The magnetization curve of the spin-1 Heisenberg chain of linked triangles

Each cell n ∈ ℤ has spins aₙ, bₙ and cₙ of length 1 (ħ = 1), and

H = H₀ − h Sᶻ_total, with H₀ = Σₙ [−aₙ·bₙ − bₙ·cₙ − aₙ·cₙ + cₙ·aₙ₊₁].

Bound M, the ground state's Sᶻ per cell, for h ≥ 0.

Bounds on energies, M and h are rounded outwards (lower ones down, upper ones up). Widths come from the printed bounds.

Let e(h) be the ground-state energy per cell. At h = 1, the translates of

K = −a₁·b₁ − b₁·c₁ − a₁·c₁ + c₁·a₂ + 0.5 aᶻ₁ − 1.5 aᶻ₂ − bᶻ₁ − cᶻ₁

add up to H. The lowest sectors of K begin at −5.114 for total Sᶻ = 0 (19 states), −5.353 for 1 (16), −5.4631 for 2 (10) and −5.415 for 3 (4). So e(1) ≥ −5.464.

Below, L ≤ e comes in the same way from clusters of up to seven spins, with optimized weights. These are separate certificates, which are not printed, and L(1) = −5.373 improves on the bound from K. A matrix-product state with ⟨H₀⟩ ≤ ε and magnetization m (both rounded safely) gives e ≤ U = ε − hm, rounded up. Reversing all spins shows that M ≥ 0 for h > 0. A ground state at h is a trial state at h′, so (h′ − h)M ≤ U(h) − L(h′), and the best h′ on each side gives the last column. A cluster certificate proves M = 3 for h > 1.562.

h | ε | m | U | L | proved M
0 | −4.301 | 0 | −4.301 | −4.387 | within ±0.60
0.2 | −4.2579 | 0.405 | −4.3389 | −4.423 | 0 to 1.01
0.4 | −4.1236 | 0.8538 | −4.4651 | −4.539 | 0.21 to 1.39
0.6 | −3.9194 | 1.2638 | −4.6776 | −4.743 | 0.69 to 1.73
0.8 | −3.6648 | 1.6285 | −4.9676 | −5.023 | 1.12 to 2.03
1 | −3.3685 | 1.9582 | −5.3267 | −5.373 | 1.51 to 2.34
1.2 | −3.0204 | 2.2746 | −5.7499 | −5.794 | 1.88 to 2.59
1.4 | −2.5864 | 2.6081 | −6.2377 | −6.267 | 2.21 to 2.82
1.6 | −2 | 3 | −6.8 | −6.8 | 3

The trial magnetization rises at every step of this grid until it saturates.

At h = 0.8, the rows 0.6 and 1 give (−4.743 + 4.9676)/0.2 ≤ M ≤ (−4.9676 + 5.373)/0.2. That interval depends on the cluster (a run of sites in the order a₁, b₁, c₁, a₂, …) as follows. The row a₁…a₂ beats the −5.464 of K on the same cluster, because K has simple weights in place of the optimal ones.

best of up to three clusters of each length, by the sum of both L | L(0.6) | L(1) | M(0.8) | width, as a part of saturation | time
a₁…a₂ | −4.847 | −5.445 | 0.60 to 2.39 | 60% | 0.09 s
c₁…a₃ | −4.801 | −5.424 | 0.83 to 2.29 | 49% | 0.09 s
b₁…a₃ | −4.758 | −5.402 | 1.04 to 2.18 | 38% | 0.4 s
first table (up to 7 spins) | −4.743 | −5.373 | 1.12 to 2.03 | 30% | 0.9 s

The rounded table can't prove an exactly flat plateau, but it limits how wide one can be. A state of magnetization M has ⟨H₀⟩ ≥ L + hM for every row of the first table. To be a ground state it must lie at or below every trial energy, which is possible only between the fields listed here for chosen values of M.

M | ⟨H₀⟩ ≥ | lowest h | highest h
0 | −4.387 | 0 | (−4.1236 + 4.387)/0.8538 ≤ 0.31
1 | −4.139 | (−4.139 + 4.2579)/(1 − 0.405) ≥ 0.19 | (−3.6648 + 4.139)/(1.6285 − 1) ≤ 0.76
2 | −3.373 | (−3.373 + 3.6648)/(2 − 1.6285) ≥ 0.78 | (−3.0204 + 3.373)/(2.2746 − 2) ≤ 1.29